Heat-bath dynamics of the paths of a 3-state Markov chain

A doubly infinite sequence of the letters a, b, c is a stationary Markov chain, whose transition matrix is [[4,1,0], [3,1,1], [1,3,1]]/5. At rate 1 each site is redrawn given all the others. Bound the generator's gap Δ in equilibrium.

All bounds are rounded outwards (lower ones down, upper ones up). The percentage width comes from the printed bounds.

Minus the generator is H = Σhᵢ, with projectors hᵢ = 1 − (conditional average over site i). In each context, with a dot for that site, the odds of a:b:c are
16:3:0 in a·a
4:1:0 in a·b
12:3:1 in b·a
3:1:3 in b·b
0:1:1 in b·c
4:9:1 in c·a
1:3:3 in c·b
0:3:1 in c·c
Elsewhere its value is forced.
The moves connect all fillings of 2 or more sites, so only constants are invariant.

Path coupling gives Δ ≥ κ if a one-site difference between two copies always heals faster, by κ, than it spreads. The same update rule extends to forbidden configurations, so the copies may pass through those. The difference heals at rate 1, and spreads at the total variation by which it shifts a neighbour's law. When the site beyond is a, b, c, that is:
difference | left | right | worst total
a/b | 4/95, 41/112, 5/14 | 7/76, 3/7, 1/2 | 97/112
a/c | 16/19, 3/4, 2/7 | 74/133, 23/35, 1/4 | 997/665
b/c | 4/5, 3/7, 9/28 | 13/28, 2/7, 1/4 | 177/140
So κ = 1 − 997/665 = −332/665, which fails.

On 2 free sites (in parentheses) between fixed ones, the slowest blocks of H are
a(aa,ab,ba,bb,bc)b: [[238,−133,−105,0,0], [−532,665,0,−133,0], [−560,0,940,−95,−285], [0,−532,−285,1102,−285], [0,0,−285,−95,380]]/665, characteristic polynomial x(x − 1)(x − 2)(3325x² − 6650x + 2133), eigenvalues 0, 0.401, 1, 1.60, 2
a(ab,bb,bc)c: [[2,−2,0], [−8,13,−5], [0,−5,5]]/10, characteristic polynomial x(5x² − 10x + 3), eigenvalues 0, (5 − √10)/5, (5 + √10)/5
b(aa,ab,ba,bb,bc,ca,cb,cc)b: [[252,−112,−105,0,0,−35,0,0], [−448,768,0,−80,0,0,−240,0], [−420,0,775,−80,−240,−35,0,0], [0,−240,−240,960,−240,0,−240,0], [0,0,−240,−80,600,0,0,−280], [−420,0,−105,0,0,1005,−240,−240], [0,−240,0,−80,0,−80,640,−240], [0,0,0,0,−280,−80,−240,600]]/560, characteristic polynomial x(x − 2)³(13720x⁴ − 54880x³ + 76727x² − 43694x + 8352), eigenvalues 0, 0.398, 0.787, 1.21, 1.60, …

A short certificate, checked exactly, is M = 0.4{h₁,h₂} + 0.6{h₂,h₃} + {h₁,h₃} + ΣᵢΣ_P aᵢ(P) Pᵢ ≥ 0, where h = ΣP, with one projector P for each context:
context | a₁, a₂, a₃ | 1 − Σa
a·a | 0.15, 0.48, 0.22 | 0.15
a·b | 0.25, 0.47, 0.13 | 0.15
b·a | 0.25, 0.51, 0.09 | 0.15
b·b | 0.14, 0.34, 0.37 | 0.15
b·c | 0, 0.4, 0.45 | 0.15
c·a | 0.15, 0.49, 0.21 | 0.15
c·b | 0.2, 0.4, 0.25 | 0.15
c·c | 0.1, 0.6, 0.15 | 0.15
The anticommutators have total weight 1 at each distance up to 2, as in H², and farther terms commute and have products ≥ 0. So the translates of M add up to at most H² − 0.15H, and Δ ≥ 0.15.

The transfer matrix on a, b, c is [[4,1,0], [3,1,1], [1,3,1]]/5. From (5x + 1)(5x − 2)(x − 1) = 0 its top eigenvalue is 1, with left vector (13, 4, 1) and right (1, 1, 1). So P(aa) = 26/45, P(ab) = 13/90, P(ba) = 2/15, P(bb) = 2/45, P(bc) = 2/45, P(ca) = 1/90, P(cb) = 1/30, P(cc) = 1/90.

Upper bounds. A test function Σₓe^(ikx)uₓ gives Δ ≤ f/S, its Dirichlet form over its variance, per site. Below, [w] is 1 where the string w occurs and 0 elsewhere. For u = [a] − [c] at k = 0, f sums probability × rate × |change|² over one direction of each move that contributes: a(b→a)a 13/150 × 16/19 × 1; a(b→a)b 13/450 × 4/5 × 1; b(b→a)a 2/75 × 3/4 × 1; b(b→a)b 2/225 × 3/7 × 1; b(c→a)a 2/225 × 3/4 × 4; b(c→a)b 2/75 × 3/7 × 4; b(c→b)a 2/225 × 3/16 × 1; b(c→b)b 2/75 × 1/7 × 1; b(c→b)c 2/225 × 1/2 × 1; c(b→a)a 1/50 × 2/7 × 1; c(b→a)b 1/150 × 1/7 × 1; c(c→a)a 1/450 × 2/7 × 4; c(c→a)b 1/150 × 1/7 × 4; c(c→b)a 1/450 × 9/14 × 1; c(c→b)b 1/150 × 3/7 × 1; c(c→b)c 1/450 × 3/4 × 1. S is the Fourier sum of the covariances at all distances, and both come from unrounded values. The best few distinct bounds from each length of string, with k the best multiple of π/2 or π/3 for each u:
u | mean | covariance at distance 0, 1, … | k | S | f | Δ ≤
[a] | 13/18 | 65/324, 91/1620, 221/8100 | 0 | 65/162 | 0.1463 | 0.365
[c] | 1/18 | 17/324, 13/1620, 47/8100 | 0 | 7/81 | 8/225 | 72/175
[a] − [b] | 1/2 | 25/36, 17/180, 67/900 | 0 | 10/9 | 0.542 | 0.488
[a] − [c] | 2/3 | 1/3, 2/15, 4/75 | 0 | 7/9 | 0.221 | 0.285
[aa] | 26/45 | 494/2025, 52/405, 364/10125 | 0 | 1274/2025 | 0.348 | 0.554
[bc] | 2/45 | 86/2025, −4/2025, 34/10125 | 0 | 32/675 | 53/2100 | 477/896
[aaa] | 104/225 | 0.249, 0.156, 832/10125 | 0 | 0.8073 | 0.5616 | 0.696
[abc] | 13/450 | 0.0281, −0.000835, −0.000835 | π | 0.02901 | 0.02329 | 0.803
Optimizing u on 2, 3, 4, 5, 6 sites (5, 13, 34, 89, 233 parameters, 0.3 s) gives Δ ≤ 0.274, 0.2581, 0.2569, 0.2566, 0.2565 at k = 0.

Lower bounds. Let εₘ be the least nonzero level of m consecutive terms with the worst fixed boundary. Terms more than 1 apart commute, so their products are ≥ 0, and ‖h‖ ≤ 1. Squaring the block and adding its translates, as Knabe did, then gives Δ ≥ (mεₘ − 1)/(m − 1). Gosset and Mozgunov's weights j(m + 1 − j) on the terms give (28/27)(ε₆ − 3/28) at m = 6. More flexibly, a semidefinite program makes Σᵢⱼhᵢhⱼ/(m − |i − j|) − γΣhᵢ/m + Y⊗1 − 1⊗Y ≥ 0 on the block, where Y acts on the excited states of m − 1 terms, within each class of strings that they connect. Over all translates Y cancels and only distant products are missing, so H² ≥ γH and Δ ≥ γ.
m | largest matrix | εₘ ≥ | that boundary | Knabe | Gosset–Mozgunov | unknowns in Y | γ | seconds
2 | 8 | 0.3675 | a…c | none | none | 16 | 0.0110 | 0.05
3 | 21 | 0.3071 | b…b | none | 0.00986 | 155 | 0.207 | 0.09
4 | 55 | 0.2840 | b…b | 0.0453 | 1/10 | 1180 | 0.243 | 1
5 | 144 | 0.2666 | b…c | 0.0832 | 0.135 | 8394 | 0.2521 | 77
6 | 377 | 0.2584 | b…c | 0.110 | 0.156 | – | not run | 0.4

What mattered at m = 4. Each version of that inequality is limited by a worst block state (uncertified), whose products at distance 0, 1, … add up to about the best γ, in units of its energy. With Y = 0 it has 13, 29, 37, 21% of its energy on successive terms, whereas Y forces equal shares.
version | % of its energy in the leading contexts | products by distance | γ
Y = 0 | b·b: 38, b·a: 20, a·a: 15, a·b: 9, the rest: 18 | 1.0000, −0.9761, 0.0379, 0.0006 | 0.0624
no products beyond distance 1 | b·b: 32, b·a: 22, a·a: 13, a·b: 10, the rest: 23 | 1.000, −0.877 | 0.122
full | b·b: 34, b·a: 22, a·a: 16, a·b: 9, the rest: 19 | 1.000, −0.811, 0.049, 0.006 | 0.243

So 0.2521 ≤ Δ ≤ 0.2565, a width of 1.7% of the upper bound.